Concavity in a coupling for a lattice exciton on a ring of seven sites

The bonds ⟨ij⟩ are 1–2, 1–7, 2–3, 3–4, 4–5, 5–6, 6–7. An electron hops with amplitude −t and a hole with −t′. They have energy U on the same site and V on bonded sites. Bound the lowest eigenvalue E(U) over the whole range given, and at its midpoint the ground-state mean O of dH/dU, which is the projector on sharing a site.
  (a) t = 2; t′ = 1; V = −2; −6 ≤ U ≤ −2
  (b) t = 2; t′ = 3; V = −1; −7 ≤ U ≤ −1
  (c) t = 1; t′ = 1; V = −1; −7 ≤ U ≤ −5
  (d) t = 2; t′ = 4; V = −1; −4 ≤ U ≤ 0

Bounds are rounded outwards (lower ones down, upper ones up). Percentages come from the rounded numbers as printed.

(a) Let ψ depend on the particles' sites, in the order named. No off-diagonal element is positive, so by Perron–Frobenius some ground state is nonnegative and has every symmetry. Up to the site permutations (1 2 3 4 5 6 7) and (1 2)(3 7)(4 6), the amplitudes (with their weights) are ψ₁ on [1,1] (7), ψ₂ on [1,2] (14), ψ₃ on [1,3] (14), ψ₄ on [1,4] (14). The weight w counts the configurations that share an amplitude. H is symmetric for the squared norm Σ wψ², and ⟨H⟩ = Σ wψ(Hψ)/Σ wψ². On the amplitudes, H acts as
  (Hψ)₁ = Uψ₁ − 6ψ₂
  (Hψ)₂ = −3ψ₁ − 2ψ₂ − 3ψ₃
  (Hψ)₃ = −3ψ₂ − 3ψ₄
  (Hψ)₄ = −3ψ₃ − 3ψ₄

For any positive ψ, the lowest level is a weighted average of the entry-by-entry ratios Hψ/ψ, as the overlap of ψ with that nonnegative ground state shows. So the least ratio is a lower bound (Barta). Barta's bound at the two ends:
  at U = −6, ψ = (39, 20, 8, 4) gives Hψ = (−354, −181, −72, −36) and E ≥ −118/13 ≥ −9.08
  at U = −2, ψ = (54, 47, 28, 20) gives Hψ = (−390, −340, −201, −144) and E ≥ −340/47 ≥ −7.24
A minimum of linear functions is concave, so in between E lies above the chord through these bounds: E ≥ −6.32 + 0.46U.

The trial state (15, 10, 5, 3) gives
  E ≤ [−6300 − 11200 − 2730 − 1008 + (1575)U]/(1575 + 1400 + 350 + 126) = (−21238 + 1575U)/3451,
so −8.160 ≤ E(−4) ≤ −7.97. The midpoint's ground state is a trial state at both ends, so E(midpoint ± s) ≤ E(midpoint) ± sO. Thus (−7.24 + 7.97)/2 ≤ O ≤ (−7.97 + 9.08)/2, or 0.365 ≤ O ≤ 0.555. Numerically (uncertified) E(−4) ≈ −7.980 and O ≈ 0.462, so the range is 41% of |O|.

(b) Now
  (Hψ)₁ = Uψ₁ − 10ψ₂
  (Hψ)₂ = −5ψ₁ − ψ₂ − 5ψ₃
  (Hψ)₃ = −5ψ₂ − 5ψ₄
  (Hψ)₄ = −5ψ₃ − 5ψ₄

Barta's bound at the two ends:
  at U = −7, ψ = (39, 22, 12, 8) gives Hψ = (−493, −277, −150, −100) and E ≥ −493/39 ≥ −12.65
  at U = −1, ψ = (41, 39, 33, 30) gives Hψ = (−431, −409, −345, −315) and E ≥ −431/41 ≥ −10.52
The chord gives E ≥ −10.165 + 0.355U.

The trial state (12, 9, 6, 5) gives
  E ≤ [−7560 − 12474 − 5880 − 3850 + (1008)U]/(1008 + 1134 + 504 + 350) = (−29764 + 1008U)/2996,
so −11.585 ≤ E(−4) ≤ −11.28. The ends then give (−10.52 + 11.28)/3 ≤ O ≤ (−11.28 + 12.65)/3, or 0.253 ≤ O ≤ 0.457. Numerically E(−4) ≈ −11.285 and O ≈ 0.348, so the range is 59% of |O|.

(c) Now
  (Hψ)₁ = Uψ₁ − 4ψ₂
  (Hψ)₂ = −2ψ₁ − ψ₂ − 2ψ₃
  (Hψ)₃ = −2ψ₂ − 2ψ₄
  (Hψ)₄ = −2ψ₃ − 2ψ₄

Barta's bound at the two ends:
  at U = −7, ψ = (33, 10, 3, 1) gives Hψ = (−271, −82, −22, −8) and E ≥ −271/33 ≥ −8.22
  at U = −5, ψ = (27, 11, 4, 2) gives Hψ = (−179, −73, −26, −12) and E ≥ −73/11 ≥ −6.64
The chord gives E ≥ −2.69 + 0.79U.

The trial state (12, 4, 1, 0) gives
  E ≤ [−1344 − 1680 − 112 + (1008)U]/(1008 + 224 + 14) = (−3136 + 1008U)/1246,
so −7.430 ≤ E(−6) ≤ −7.37. The ends then give (−6.64 + 7.37) ≤ O ≤ (−7.37 + 8.22), or 0.730 ≤ O ≤ 0.850. Numerically E(−6) ≈ −7.384 and O ≈ 0.791, so the range is 15% of |O|.

(d) Now
  (Hψ)₁ = Uψ₁ − 12ψ₂
  (Hψ)₂ = −6ψ₁ − ψ₂ − 6ψ₃
  (Hψ)₃ = −6ψ₂ − 6ψ₄
  (Hψ)₄ = −6ψ₃ − 6ψ₄

Barta's bound at the two ends:
  at U = −4, ψ = (43, 33, 24, 20) gives Hψ = (−568, −435, −318, −264) and E ≥ −53/4 = −13.25
  at U = 0, ψ = (43, 44, 40, 38) gives Hψ = (−528, −542, −492, −468) and E ≥ −271/22 ≥ −12.32
The chord gives E ≥ −12.32 + 0.2325U.

The trial state (12, 11, 9, 8) gives
  E ≤ [−11088 − 21098 − 14364 − 11424 + (1008)U]/(1008 + 1694 + 1134 + 896) = (−57974 + 1008U)/4732,
so −12.785 ≤ E(−2) ≤ −12.67. The ends then give (−12.32 + 12.67)/2 ≤ O ≤ (−12.67 + 13.25)/2, or 0.175 ≤ O ≤ 0.290. Numerically E(−2) ≈ −12.680 and O ≈ 0.221, so the range is 52% of |O|.